A quantum dot of 19 unit cubes in three layers

Layer 1:
· A · ·
B C D ·
E F · ·
· · · ·

Layer 2:
· · · ·
G H I J
K L M N
O P Q ·

Layer 3:
· · · ·
· · · R
· · · S
· · · ·

Layers are stacked along z, with x to the right and y up the page. Bound the lowest eigenvalue λ of the continuum −∇² in the union of A to S, with ψ = 0 on its surface. How is the kinetic energy shared between the directions?

Bounds, including the ranges in percent, are rounded outwards (lower ones down, upper ones up). Gaps and those ranges come from the printed bounds.

Enlarging the dot lowers λ, so the enclosing 4×4×3 box gives λ ≥ π²(1/16 + 1/16 + 1/9) ≥ 2.330. The ball of the same volume 19, with a radius just under 1.6554, lies lower too (Faber–Krahn), so λ ≥ π²/1.6554² ≥ 3.601. Along a wall-to-wall chord of length ℓ, the kinetic energy is at least π²/ℓ² per unit probability. Summed over the axis-parallel chords through a point, 1/ℓ² is 1/16 + 1/9 + 1/4 = 61/144 in G, H, I, K and L; 1/9 + 1/9 + 1/4 = 17/36 in C; 1/16 + 1/4 + 1/4 = 9/16 in J and N; 1/9 + 1/4 + 1/4 = 11/18 in B and F; 1/4 + 1/4 + 1/4 = 3/4 in E; 1/16 + 1/9 + 1 = 169/144 in M; and no less in A, D, O, P, Q, R and S. So λ ≥ 61π²/144 ≥ 4.180.

A plane section, which costs at least its own lowest level (certified separately), can replace two of the chords. Each cube then pays for its section and for the chord normal to it.

normal | sections and their lower bounds | a cheapest cube | λ ≥
x | ACFHLP 4.49; BEGKO 4.69; JNRS 4.93; DIMQ 9.35 | H: 4.49 + π²/16 | 5.10
y | BCDGHIJR 3.49; EFKLMNS 4.69; OPQ 10.96; A 19.73 | C: 3.49 + π²/9 | 4.58
z | GHIJKLMNOPQ 1.94; ABCDEF 4.31; RS 12.33 | G: 1.94 + π²/4 | 4.40

The inscribed 2×2×2 box BCEFGHKL gives λ ≤ 3π²/4 ≤ 7.403. A better trial state mixes the normalized ground states of three boxes, each extended by zero: u₁ on BCEFGHKL (2×2×2, level 7.403), u₂ on GHIKLMOPQ (3×3×1, level 12.07) and u₃ on BCDGHI (3×1×2, level 13.44). Where they overlap, (∫uᵢuⱼ, ∫∇uᵢ·∇uⱼ) is (0.394, 1.84) for u₁u₂; (0.486, 2.94) for u₁u₃; (0.214, 1.01) for u₂u₃. These are rounded to the safe side, and ψ = 10u₁ + 2u₂ + u₃ has ∫ψ² ≥ 131.336 and ∫|∇ψ|² ≤ 938.46, so λ ≤ 7.146.

Hersch's method gives each shared face its own number p, and adds p∫ψ² over that face to the energy on one side and −p∫ψ² on the other, which changes nothing in total. Each cube then separates into intervals with these Robin coefficients at their ends (∞ at walls), and λ is at least the lowest cube's level. The table gives each interval's two coefficients and its ground state, with rounded constants and coordinates measured within the cube, and adds up the exact levels, each rounded down.

cube | x ends: ground state | y | z | level ≥
A | (∞, ∞): sin(πx) | (−3.6, ∞): sinh(3.59(1−y)) | (∞, ∞): sin(πz) | 9.86 − 12.93 + 9.86 = 6.79
B | (∞, −0.5): sin(1.17x) | (−0.1, ∞): sin(1.50(1−y)) | (∞, 0.1): sin(1.63z) | 1.35 + 2.26 + 2.66 = 6.27
C | (0.5, 2): cos(1.34x − 0.36) | (0.1, 3.6): sin(1.30(1−y) + 0.35) | (∞, 0.1): sin(1.63z) | 1.79 + 1.69 + 2.66 = 6.14
D | (−2, ∞): sinh(1.92(1−x)) | (∞, ∞): sin(πy) | (∞, −0.9): sin(0.542z) | −3.67 + 9.86 + 0.29 = 6.48
E | (∞, −0.3): sin(1.35x) | (∞, 0.1): sin(1.63y) | (∞, −0.3): sin(1.35z) | 1.82 + 2.66 + 1.82 = 6.30
F | (0.3, ∞): sin(1.74(1−x)) | (∞, −0.1): sin(1.50y) | (∞, −0.7): sin(0.921z) | 3.03 + 2.26 + 0.84 = 6.13
G | (∞, −0.3): sin(1.35x) | (−0.1, ∞): sin(1.50(1−y)) | (−0.1, ∞): sin(1.50(1−z)) | 1.82 + 2.26 + 2.26 = 6.34
H | (0.3, 1.3): cos(1.12x − 0.26) | (0.1, ∞): sin(1.63(1−y)) | (−0.1, ∞): sin(1.50(1−z)) | 1.25 + 2.66 + 2.26 = 6.17
I | (−1.3, 1.8): sinh(1.26(1−x) + 0.87) | (0.8, ∞): sin(1.96(1−y)) | (0.9, ∞): sin(1.99(1−z)) | −1.60 + 3.83 + 3.97 = 6.20
J | (−1.8, ∞): sinh(1.68(1−x)) | (0.5, ∞): sin(1.84(1−y)) | (∞, 2.6): sin(2.40z) | −2.82 + 3.37 + 5.74 = 6.29
K | (∞, −0.3): sin(1.35x) | (2.4, 0.1): sin(1.19y + 0.46) | (0.3, ∞): sin(1.74(1−z)) | 1.82 + 1.42 + 3.03 = 6.27
L | (0.3, 1.8): cos(1.22x − 0.24) | (2.2, −0.1): sin(1.03y + 0.44) | (0.7, ∞): sin(1.92(1−z)) | 1.48 + 1.07 + 3.68 = 6.23
M | (−1.8, 1.2): cosh(1.82(1−x) + 0.79) | (1.6, −0.8): sinh(0.617y + 0.41) | (∞, ∞): sin(πz) | −3.32 − 0.39 + 9.86 = 6.15
N | (−1.2, ∞): sinh(0.790(1−x)) | (∞, −0.5): sin(1.17y) | (∞, 2.3): sin(2.35z) | −0.63 + 1.35 + 5.50 = 6.22
O | (∞, −0.2): sin(1.43x) | (∞, −2.4): sinh(2.36y) | (∞, ∞): sin(πz) | 2.05 − 5.56 + 9.86 = 6.35
P | (0.2, 1.5): cos(1.11x − 0.18) | (∞, −2.2): sinh(2.14y) | (∞, ∞): sin(πz) | 1.23 − 4.58 + 9.86 = 6.51
Q | (−1.5, ∞): sinh(1.29(1−x)) | (∞, −1.6): sinh(1.43y) | (∞, ∞): sin(πz) | −1.66 − 2.04 + 9.86 = 6.16
R | (∞, ∞): sin(πx) | (0.3, ∞): sin(1.74(1−y)) | (−2.6, ∞): sinh(2.57(1−z)) | 9.86 + 3.03 − 6.61 = 6.28
S | (∞, ∞): sin(πx) | (∞, −0.3): sin(1.35y) | (−2.3, ∞): sinh(2.25(1−z)) | 9.86 + 1.82 − 5.06 = 6.62

Hence λ ≥ 6.13, set by F, which beats the planes' 5.10. Subdividing tightens this. Each row below uses the optimal p on its grid for the lower bound, and Rayleigh–Ritz with piecewise triquadratic functions for the upper one. Graded parts grow as 1:3:5 from both ends.

parts per side | numbers p | functions | lower | upper | gap/upper | time
1 | 29 | 61 | 6.23 | 6.76 | 7.8% | 10 ms
2 equal | 344 | 811 | 6.37 | 6.66 | 4.4% | 50 ms
4 equal | 3200 | 8023 | 6.49 | 6.63 | 2.1% | 0.8 s
4 graded | 3200 | 8023 | 6.525 | 6.618 | 1.4% | 1.0 s
6 graded | 11304 | 28931 | 6.565 | 6.612 | 0.71% | 10 s

Let T be the ground state's kinetic energy along one axis. Multiplying that term by t is the same as dividing lengths along the axis by √t, and the new level is at most 6.612 + (t − 1)T.

axis | t | lower | upper | hence
x | 0.64 | 5.890 | 5.963 | T ≤ 2.01
x | 1.44 | 7.23 | 7.35 | T ≥ 1.40
y | 0.64 | 5.755 | 5.831 | T ≤ 2.39
y | 1.44 | 7.38 | 7.50 | T ≥ 1.74
z | 0.64 | 5.453 | 5.549 | T ≤ 3.22
z | 1.44 | 7.718 | 7.806 | T ≥ 2.51

With 6.565 ≤ λ ≤ 6.612, T is 21% to 31% of λ along x (the best trial state has 26.3%), 26% to 37% of λ along y (the best trial state has 31.5%) and 37% to 50% of λ along z (the best trial state has 42.2%).